A sum of squares for a multi-spin Ising model in a transverse field on the complete graph of five sites

Each site has a spin ½ with Pauli matrices X, Y, Z, and a string is a product of these. Enclose the lowest eigenvalue E₀ of
  (a) H = −Z₁Z₂Z₃ − 2Z₁Z₂Z₄ − Z₁Z₂Z₅ − 2Z₁Z₃Z₄ − 2Z₁Z₃Z₅ − Z₁Z₄Z₅ − Z₂Z₃Z₄ − 2Z₂Z₃Z₅ − 2Z₂Z₄Z₅ − Z₃Z₄Z₅ − 2X₁ − 2X₂ − 2X₃ − 2X₄ − 2X₅
  (b) H = Z₁Z₂Z₃ + 3Z₁Z₂Z₄ + Z₁Z₂Z₅ + 3Z₁Z₃Z₄ + 3Z₁Z₃Z₅ + Z₁Z₄Z₅ + Z₂Z₃Z₄ + 3Z₂Z₃Z₅ + 3Z₂Z₄Z₅ + Z₃Z₄Z₅ − 2X₁ − 2X₂ − 2X₃ − 2X₄ − 2X₅

Bounds are rounded outwards (lower ones down, upper ones up). Percentages come from the rounded numbers as printed.

(a) Giving each term its own lowest eigenvalue, E₀ ≥ −25. The aim is to write the energy as a constant plus squares A†A, whose means cannot be negative. H is unchanged by the site permutations (1 2 3 4 5) and (1 2)(3 5). Average the ground state over the group that these generate, and write ≃ between operators that then have equal means. Then H ≃ −5Z₁Z₂Z₃ − 10Z₁Z₂Z₄ − 10X₁. In A†A, two strings with real coefficients leave a cross term only if they commute, and a relative factor i reverses that. Take
  A₁ = 12 − 3Z₁Z₂Z₄ − 2Z₁Z₃Z₄ − 4Z₁Z₄Z₅ − 2Z₂Z₄Z₅ − 7X₄ − Z₁ + 2Z₄ + 2iY₁ + iY₂ + 2iY₃ − 2iY₄ − 2Z₁Z₃ + Z₂Z₅
    A₁†A₁ = 249 − 80Z₁Z₂Z₄ − 56Z₁Z₃Z₄ − 102Z₁Z₄Z₅ − 44Z₂Z₄Z₅ − 176X₄ − 24Z₁ + 24Z₄ − 56Z₁Z₃ + 40Z₂Z₅ + 12Z₂Z₃ − 4Z₁Z₅ + 6Z₂Z₄ + 4Z₁Z₂ − 12X₁Z₂Z₄ − 6Z₁X₂Z₄ + 12Z₁Z₂X₄ + 12Z₂Z₃Z₄ + 16Z₃Z₅ + 4Z₁Z₂Z₃Z₅ + 4Z₃Z₄ − 8X₁Z₃Z₄ − 8Z₁X₃Z₄ + 36Z₁Z₃X₄ + 4Z₁Z₂Z₃Z₄Z₅ + 8Z₄Z₅ − 16X₁Z₄Z₅ + 16Z₁X₄Z₅ + 16Z₃Z₄Z₅ + 4Z₁Z₂Z₄Z₅ − 4X₂Z₄Z₅ − 6Z₂X₄Z₅ + 14Z₁X₄ − 4Z₁Z₄ − 4X₁ + 4Z₃ − 2Z₁Z₂Z₅ + 4Y₁Y₂ + 8Y₁Y₃ − 8Y₁Y₄ − 8X₁Z₃ + 4Y₂Y₃ − 4Y₂Y₄ + 2X₂Z₅ − 8Y₃Y₄ − 8Z₁X₃ ≃ 249 − 180Z₁Z₂Z₄ − 76Z₁Z₂Z₃ − 180X₁ + 4Z₁ + 2Z₁Z₃ + 24Z₁Z₂ + 4Z₁X₂Z₄ + 8Z₁Z₂Z₃Z₄ + 4Z₁Z₂Z₃Z₄Z₅ − 4Y₁Y₃
Let W = A₁†A₁, and compare it with the energy term by term:
operator | coefficient in W | in 18H
Z₁Z₂Z₃ | −76 | −90
Z₁Z₂Z₄ | −180 | −180
X₁ | −180 | −180
Z₁ | 4 | 0
Z₁Z₃ | 2 | 0
Z₁Z₂ | 24 | 0
Z₁X₂Z₄ | 4 | 0
Z₁Z₂Z₃Z₄ | 8 | 0
Z₁Z₂Z₃Z₄Z₅ | 4 | 0
Y₁Y₃ | −4 | 0
1 | 249 | 0
So 18H ≃ W − 249 − 14Z₁Z₂Z₃ − 4Z₁ − 2Z₁Z₃ − 24Z₁Z₂ − 4Z₁X₂Z₄ − 8Z₁Z₂Z₃Z₄ − 4Z₁Z₂Z₃Z₄Z₅ + 4Y₁Y₃. As ⟨W⟩ ≥ 0 and no string's mean exceeds 1 in size, E₀ ≥ (−249 − 14 − 4 − 2 − 24 − 4 − 8 − 4 − 4)/18 = −313/18 ≥ −17.3889.

For an upper bound, take these blocks side by side (unnormalized, with Z = 1 on ↑):
  7|↑↑⟩ + |↑↓⟩ + |↓↑⟩ on sites 1 and 3, with ⟨X₁⟩ = ⟨X₃⟩ = 14/51, ⟨Z₁⟩ = ⟨Z₃⟩ = 49/51, ⟨Z₁Z₃⟩ = 47/51
  7|↑↑⟩ + |↑↓⟩ + |↓↑⟩ on sites 2 and 4, with ⟨X₂⟩ = ⟨X₄⟩ = 14/51, ⟨Z₂⟩ = ⟨Z₄⟩ = 49/51, ⟨Z₂Z₄⟩ = 47/51
  7|↑⟩ + |↓⟩ on site 5, with ⟨X₅⟩ = 7/25, ⟨Z₅⟩ = 24/25
A term's mean is the product of its parts' means in the blocks. This gives ⟨H⟩ = −(47/51)·(49/51) − 2·(49/51)·(47/51) − (49/51)·(49/51)·(24/25) − 2·(47/51)·(49/51) − 2·(47/51)·(24/25) − (49/51)·(49/51)·(24/25) − (47/51)·(49/51) − 2·(49/51)·(49/51)·(24/25) − 2·(47/51)·(24/25) − (49/51)·(49/51)·(24/25) − 2·(14/51) − 2·(14/51) − 2·(14/51) − 2·(14/51) − 2·(7/25) ≤ −16.0383.

Hence −17.3889 ≤ E₀ ≤ −16.0383, a gap of 8.4% of the trial energy's depth below the spectrum's mean (at 0). Numerically (uncertified) E₀ ≈ −16.1693, so the lower bound has 90% of the slack.

(b) Term by term, E₀ ≥ −30. Average as before. Then H ≃ 5Z₁Z₂Z₃ + 15Z₁Z₂Z₄ − 10X₁. Take
  A₁ = 10 + Z₁Z₂Z₃ + 6Z₁Z₂Z₄ + Z₁Z₂Z₅ − 4X₁ + iY₁ − iY₂ − Z₁Z₂
    A₁†A₁ = 157 + 20Z₁Z₂Z₃ + 120Z₁Z₂Z₄ + 20Z₁Z₂Z₅ − 80X₁ − 20Z₁Z₂ + 12Z₃Z₄ + 2Z₃Z₅ + 2X₁Z₂Z₃ − 2Z₁X₂Z₃ − 2Z₃ + 12Z₄Z₅ + 12X₁Z₂Z₄ − 12Z₁X₂Z₄ − 12Z₄ + 2X₁Z₂Z₅ − 2Z₁X₂Z₅ − 2Z₅ + 8Z₁ − 2Y₁Y₂ − 2X₁Z₂ + 2Z₁X₂ ≃ 157 + 40Z₁Z₂Z₃ + 120Z₁Z₂Z₄ − 80X₁ + 4Z₁Z₂ + 2Z₁Z₃ − 8Z₁ − 2Y₁Y₂
Let W = A₁†A₁:
operator | in W | in 8H
Z₁Z₂Z₃ | 40 | 40
Z₁Z₂Z₄ | 120 | 120
X₁ | −80 | −80
Z₁Z₂ | 4 | 0
Z₁Z₃ | 2 | 0
Z₁ | −8 | 0
Y₁Y₂ | −2 | 0
1 | 157 | 0
So 8H ≃ W − 157 − 4Z₁Z₂ − 2Z₁Z₃ + 8Z₁ + 2Y₁Y₂. Thus E₀ ≥ (−157 − 4 − 2 − 8 − 2)/8 = −173/8 = −21.625.

For an upper bound, take these blocks side by side:
  |↑↓⟩ + |↓↑⟩ + 7|↓↓⟩ on sites 1 and 3, with ⟨X₁⟩ = ⟨X₃⟩ = 14/51, ⟨Z₁⟩ = ⟨Z₃⟩ = −49/51, ⟨Z₁Z₃⟩ = 47/51
  |↑↓↓⟩ + |↓↑↓⟩ + |↓↓↑⟩ + 7|↓↓↓⟩ on sites 2, 4 and 5, with ⟨X₂⟩ = ⟨X₄⟩ = ⟨X₅⟩ = 7/26, ⟨Z₂⟩ = ⟨Z₄⟩ = ⟨Z₅⟩ = −25/26, ⟨Z₂Z₄⟩ = ⟨Z₂Z₅⟩ = ⟨Z₄Z₅⟩ = 12/13, ⟨Z₂Z₄Z₅⟩ = −23/26
This gives ⟨H⟩ = (47/51)·(−25/26) + 3·(−49/51)·(12/13) + (−49/51)·(12/13) + 3·(47/51)·(−25/26) + 3·(47/51)·(−25/26) + (−49/51)·(12/13) + (12/13)·(−49/51) + 3·(12/13)·(−49/51) + 3·(−23/26) + (−49/51)·(12/13) − 2·(14/51) − 2·(7/26) − 2·(14/51) − 2·(7/26) − 2·(7/26) = −4517/221 ≤ −20.4389.

Hence −21.625 ≤ E₀ ≤ −20.4389, a gap of 5.8% of the trial energy's depth below the spectrum's mean (at 0). Numerically E₀ ≈ −20.8554, so the lower bound has 65% of the slack.